Bazley's bounds for two particles on a sphere around a magnetic monopole, with softened dipolar repulsion

Two charged particles on a sphere that is pierced evenly by three flux quanta have H = ½(π₁² + π₂²) + V, with V = 20/(1 + r³) along the chord r, for unit radius. The π are kinetic momenta, every Landau level is kept, and there is no Zeeman term. E is the lowest level with total angular momentum 0, whose states are spatially antisymmetric.

Bounds are rounded outwards (lower ones down, upper ones up). Gaps come from the printed numbers.

Write the state as f(r) times the free state in the lowest Landau level. On f, H = 3/2 + K + V, and means ⟨…⟩ have the weight r⁷ on [0, 2]. Here Krᵏ = ¼k(k + 8) rᵏ − k(k + 6) rᵏ⁻², so Kr² = −16 + 5r² and Kr⁴ = −40r² + 12r⁴. ⟨Krᵏ⟩ = 0 and ⟨r⟩ = 16/9 give ⟨r²⟩ = 16/5, ⟨r³⟩ = 64/11, ⟨r⁴⟩ = 32/3, ⟨r⁵⟩ = 256/13, ⟨r⁶⟩ = 256/7, ⟨r⁷⟩ = 1024/15, ⟨r⁸⟩ = 128, ⟨r⁹⟩ = 4096/17 and ⟨r¹¹⟩ = 16384/19.

K has eigenfunctions f₀ = 1, f₁ = 1 − (5/16)r² and f₂ = 1 − (3/4)r² + (21/160)r⁴, at 0, 5 and 12, and ⟨f₁²⟩ = ⟨1 − (5/8)r² + (25/256)r⁴⟩ = 1 − 2 + 25/24 = 1/24 and ⟨f₂²⟩ = ⟨1 − (3/2)r² + (33/40)r⁴ − (63/320)r⁶ + (441/25600)r⁸⟩ = 1 − 24/5 + 44/5 − 36/5 + 441/200 = 1/200. If P projects on the first n, Schwarz's inequality gives Bazley's V ≥ P(PV⁻¹P)⁻¹P. K plus this smaller operator is an n × n matrix with all other levels untouched, so its levels are lower bounds. V⁻¹ = (1 + r³)/20 needs
⟨f₀|1 + r³|f₀⟩ = ⟨1 + r³⟩ = 1 + 64/11 = 75/11
⟨f₀|1 + r³|f₁⟩ = ⟨1 − (5/16)r² + r³ − (5/16)r⁵⟩ = 1 − 1 + 64/11 − 80/13 = −48/143
⟨f₁|1 + r³|f₁⟩ = ⟨1 − (5/8)r² + r³ + (25/256)r⁴ − (5/8)r⁵ + (25/256)r⁷⟩ = 751/3432
⟨f₀|1 + r³|f₂⟩ = ⟨1 − (3/4)r² + r³ + (21/160)r⁴ − (3/4)r⁵ + (21/160)r⁷⟩ = 32/3575
⟨f₁|1 + r³|f₂⟩ = ⟨1 − (17/16)r² + r³ + (117/320)r⁴ − (17/16)r⁵ − (21/512)r⁶ + (117/320)r⁷ − (21/512)r⁹⟩ = −1656/60775
⟨f₂|1 + r³|f₂⟩ = ⟨1 − (3/2)r² + r³ + (33/40)r⁴ − (3/2)r⁵ − (63/320)r⁶ + (33/40)r⁷ + (441/25600)r⁸ − (63/320)r⁹ + (441/25600)r¹¹⟩ = 223213/9237800.
Normalized, V⁻¹ ≈ [[0.3409, −0.08222, 0.006329], [−0.08222, 0.2626, −0.09439], [0.006329, −0.09439, 0.2416]], which is inverted before rounding.
n = 1 gives the level 20/(75/11) ≈ 2.933 < 5, so E − 3/2 ≥ 2.933.
For n = 2, inverting and adding K gives [[3.173, 0.994], [0.994, 9.119]], with lowest eigenvalue 6.146 − √(2.973² + 0.994²) ≈ 3.011 < 12, so E − 3/2 ≥ 3.011.
For n = 3, inverting and adding K gives [[3.199, 1.130, 0.358], [1.130, 9.830, 1.857], [0.358, 1.857, 16.855]], with lowest eigenvalue 3.012 < 21, so E − 3/2 ≥ 3.011.

Rayleigh–Ritz in the same functions gives upper bounds. Here are the bounds on E − 3/2, with gaps relative to V's shift of this level, about 3.01.
n | lower | upper | gap
1 | 2.933 | 3.203 | 9.0%
2 | 3.01134 | 3.01192 | 0.019%
4 | 3.011726 | 3.011738 | 0.00040%
8 | 3.0117352361 | 3.0117352393 | 1.1×10⁻⁷%
Altogether 4.5117352361 ≤ E ≤ 4.5117352393.